Consistent marginals for the spin-3/2 Ising chain with a field along z

Each site n ∈ ℤ has a spin Sₙ of length 3/2 (ħ = 1), and

H = Σₙ [−SˣₙSˣₙ₊₁ − 3 Sᶻₙ].

Bound the ground-state energy per site, e, by requiring a cluster's density matrix to look translation invariant.

Gaps and percentages come from the printed, rounded numbers, unless stated otherwise.

On S₁S₂S₃, sharing each term equally among its copies gives

K = −(1/2) (Sˣ₁Sˣ₂ + Sˣ₂Sˣ₃) − Sᶻ₁ − Sᶻ₂ − Sᶻ₃,

whose translates add up to H. The sectors of K begin at −4.6793 for even parity of the number of steps down from all spins up and −4.284 for odd. So e ≥ −4.6793 (bounds are verified and rounded outwards). Averaged over translations, the true state has the same reduced density matrix (marginal) on S₁S₂ and S₂S₃, and minimizing ⟨K⟩ under that condition raises the bound to −4.6443. To see what matters, each row below requires one more operator to have the same mean on all its copies in the cluster. Each was picked for its gain and simplicity, from up to 13 tried at that step.

operator | copies' means in the previous optimal density matrix | e ≥ | part of the full gain so far | lost if only this row is dropped (from unrounded values)
(Sᶻₙ)² | 2.12, 2.02, 2.12 | −4.6460 | 95% | under 0.1%
(Sᶻₙ)³ | 3.126, 3.123, 3.126 | −4.6456 | 96% | 0.9%
(Sˣₙ)² | 0.951, 0.929, 0.951 | −4.6452 | 97% | 0.7%
(Sᶻₙ)²(Sˣₙ₊₁)² | 1.881, 1.888 | −4.6450 | 98% | 0.6%

The multipliers of these conditions add terms that cancel between translates. Rounded, they give the certificate

K′ = −0.5 Sˣ₁Sˣ₂ − 0.5 Sˣ₂Sˣ₃ − Sᶻ₁ − Sᶻ₂ − Sᶻ₃ − 0.25 (Sᶻ₂)² + 0.25 (Sᶻ₃)² + 0.25 (Sᶻ₁)³ − 0.25 (Sᶻ₂)³.

The multiplier of (Sˣₙ)² rounds to zero. The multiplier of (Sᶻₙ)²(Sˣₙ₊₁)² rounds to zero. The sectors of K′ begin at −4.6473 for even parity and −4.557 for odd. So e ≥ −4.6473. The last row's −4.6450 uses the multipliers before rounding, and the full −4.6443 uses all the conditions, in separate certificates.

Matrix-product states of bond dimension χ give e ≤ −4.610 (χ = 2) and −4.613 (χ = 4 to 32). The best product state found has −4.500, so the correlation energy is about 0.113. The table's three lower bounds impose no condition, equal means for the terms of H, and equal marginals. The gap from the third to −4.613 is given relative to the correlation energy.

cluster | states | no condition | terms of H | marginals | gap | time
S₁S₂ | 16 | −4.721 | −4.721 | −4.721 | 96% | 0.01 s
S₁S₂S₃ | 64 | −4.6793 | −4.649 | −4.6443 | 28% | 0.04 s
S₁…S₄ | 256 | −4.661 | −4.629 | −4.625 | 11% | 0.9 s

Hence −4.625 ≤ e ≤ −4.613. The lower bound comes from the marginals on S₁…S₄, by a separate certificate that is not printed. On S₁…S₄, operators outside H close 25% of the gap left at −4.629.

uncertified mean | optimum on 3 spins | on 4 | trial state
SˣₙSˣₙ₊₁ | 0.387 | 0.335 | 0.279
Sᶻₙ | 1.419 | 1.430 | 1.445
(Sᶻₙ)² | 2.101 | 2.120 | 2.147
(Sᶻₙ)³ | 3.130 | 3.161 | 3.206
(Sˣₙ)² | 0.938 | 0.914 | 0.885
(Sᶻₙ)²(Sˣₙ₊₁)² | 1.885 | 1.871 | 1.851

The optimum has entropy under 0.01 bits on S₁S₂S₃ but 0.38 on S₁S₂, a drop that no translation-invariant state can have. On S₁…S₄ the drop is 0.35 bits.

With coefficient g on O = Sᶻₙ, equal marginals within S₁S₂S₃ and freshly optimized trial states with χ ≤ 16 give:

g | e ≥ | e ≤ | product state | gap | ⟨O⟩ at the optimum | in the trial state
−0.75 | −2.391110 | −2.391069 | −2.390625 | 9.2% | 0.378 | 0.377
−1.5 | −2.8284 | −2.8200 | −2.8125 | 112% | 0.810 | 0.771
−3 | −4.6443 | −4.613 | −4.500 | 28% | 1.419 | 1.445
−4.5 | −6.830 | −6.817 | −6.750 | 19% | 1.477 | 1.483
−6 | −9.0552 | −9.0488 | −9.0000 | 13% | 1.489 | 1.491